13 repelling beads joined by 18 springs

Classical beads a to m move in a plane. Each of the springs ab, af, bc, bl, cd, ci, de, dm, ef, fg, fk, gh, hi, hm, ij, jk, jl, lm has the energy r²/2, and each of the 78 pairs of beads adds 1/r, r being their distance. Springs can cross. Enclose the lowest energy E₀.

Bounds are rounded outwards (lower ones down, upper ones up), the best c down, and energies in other dimensions up. Unless stated otherwise, gaps come from the printed bounds, and shares of the gap are rounded so that they add up.

For any w > 0, 1/r ≥ m(w) − wr²/2 with m = (3/2)w^(1/3), and equality at w = 1/r³. Giving each pair a weight w leaves Σ m(w) plus a quadratic form in the positions, with the matrix Ω = L − L(w), where L is the springs' graph Laplacian and L(w) that of the weights. So Ω ⪰ 0 proves E₀ ≥ Σ m(w).

Equal weights. The degrees are 2, 3, 3, 3, 2, 4, 2, 3, 3, 3, 2, 3, 3, and det(λ − L) = λ(λ − 2)(λ² − 5λ + 5)(λ³ − 9λ² + 23λ − 16)²(λ³ − 11λ² + 35λ − 26). Its lowest nonzero root, 1.064568, must cover the eigenvalue 13w of L(w), so w = 0.08188 (rounded down) and E₀ ≥ 50.80.

Paths. There are 18, 34, 26 pairs at graph distances D = 1, 2, 3. Try w = c/D³. By Cauchy–Schwarz a pair's r² is at most D times the sum of r² along a shortest path, so it loads each spring there by c/D², shared equally among such paths. The loads, divided by c, are
af ci ef fg fk lm: 1 + 4/4 + 5/9 = 2.5556
ab de gh jk: 1 + 3/4 + 6/9 = 2.4167
bc bl cd dm hi hm ij jl: 1 + 4/4 + 3/9 = 2.3333
Loads up to 1 keep Ω ⪰ 0, so c ≈ 0.3913. The unrounded c gives m ≈ 1.0971, 0.5486, 0.3657 and E₀ ≥ 47.90. Testing Ω directly allows c = 0.5517, for 53.72.

Free weights. E is convex in the Gram matrix of the beads, so its minimum in 12 dimensions is easy to find, and its unrounded distances give the best w, here rounded down.
pairs | D | r | w | m | r in 2D
ab de gh jk | 1 | 1.441 | 0.334 | 1.0407 | 1.26–1.46
af ef fg fk | 1 | 1.504 | 0.293 | 0.9963 | 1.25–2.34
bc bl cd dm hi hm ij jl | 1 | 1.386 | 0.375 | 1.0817 | 0.99–1.50
ci lm | 1 | 1.526 | 0.281 | 0.9825 | 1.62–1.66
ac al ce em gi gm ik kl | 2 | 2.360 | 0.076 | 0.6354 | 1.28–2.66
ae ak eg gk | 2 | 2.074 | 0.112 | 0.7230 | 2.13–3.81
ag ek | 2 | 2.872 | 0.0421 | 0.5218 | 3.58
bd bj dh hj | 2 | 2.088 | 0.109 | 0.7165 | 2.09–2.96
bf df fh fj | 2 | 2.349 | 0.0771 | 0.6384 | 1.23–3.13
bi bm ch cj di dl hl jm | 2 | 2.252 | 0.0875 | 0.6659 | 2.04–2.59
cl cm il im | 2 | 1.720 | 0.196 | 0.8713 | 1.06–1.28
ad aj be bk dg eh gj hk | 3 | 2.530 | 0.0617 | 0.5927 | 1.12–3.66
ah bg dk ej | 3 | 3.236 | 0.0295 | 0.4635 | 3.04–4.23
ai am cg ck ei el gl km | 3 | 2.944 | 0.0391 | 0.5091 | 1.90–3.79
bh dj | 3 | 2.922 | 0.04 | 0.5130 | 3.29
cf fi fl fm | 3 | 2.596 | 0.0571 | 0.5776 | 1.35–3.02
Ω has the diagonal 0.724, 1.253, 1.115, 1.253, 0.724, 2.291, 0.724, 1.253, 1.115, 1.253, 0.724, 1.115, 1.115, and exact elimination finds only the positive pivots 0.724, 0.640, 0.625, 0.824, 0.220, 0.381, 0.282, 0.02, 0.01, 0.02, 0.002, 0.01. So E₀ ≥ 56.02. Weights of 14 digits (0.02 s) give 56.05, and with the best of 150 descents in 2D,
56.05 ≤ E₀ ≤ 60.75.

Relative to the upper bound, the gap is 16% with equal weights, 21% with paths, 12% with the best c and 7.7% with free weights. The relaxed optimum spans 5 dimensions (numerically), with Σx² = 10.7, 9.56, 9.56, 1.80, 0.266 along its principal axes. The trial has Σx² = 18.1, 17.5. Of the gap, from unrounded values, 3.2% is the quadratic form Ω, and the tangents lose 96.8%, led by the rows of ad (21.0%), bf (12.5%) and af (11.4%). The best energies found in 1D (83.05) and in 3D (56.53) obey the same bound.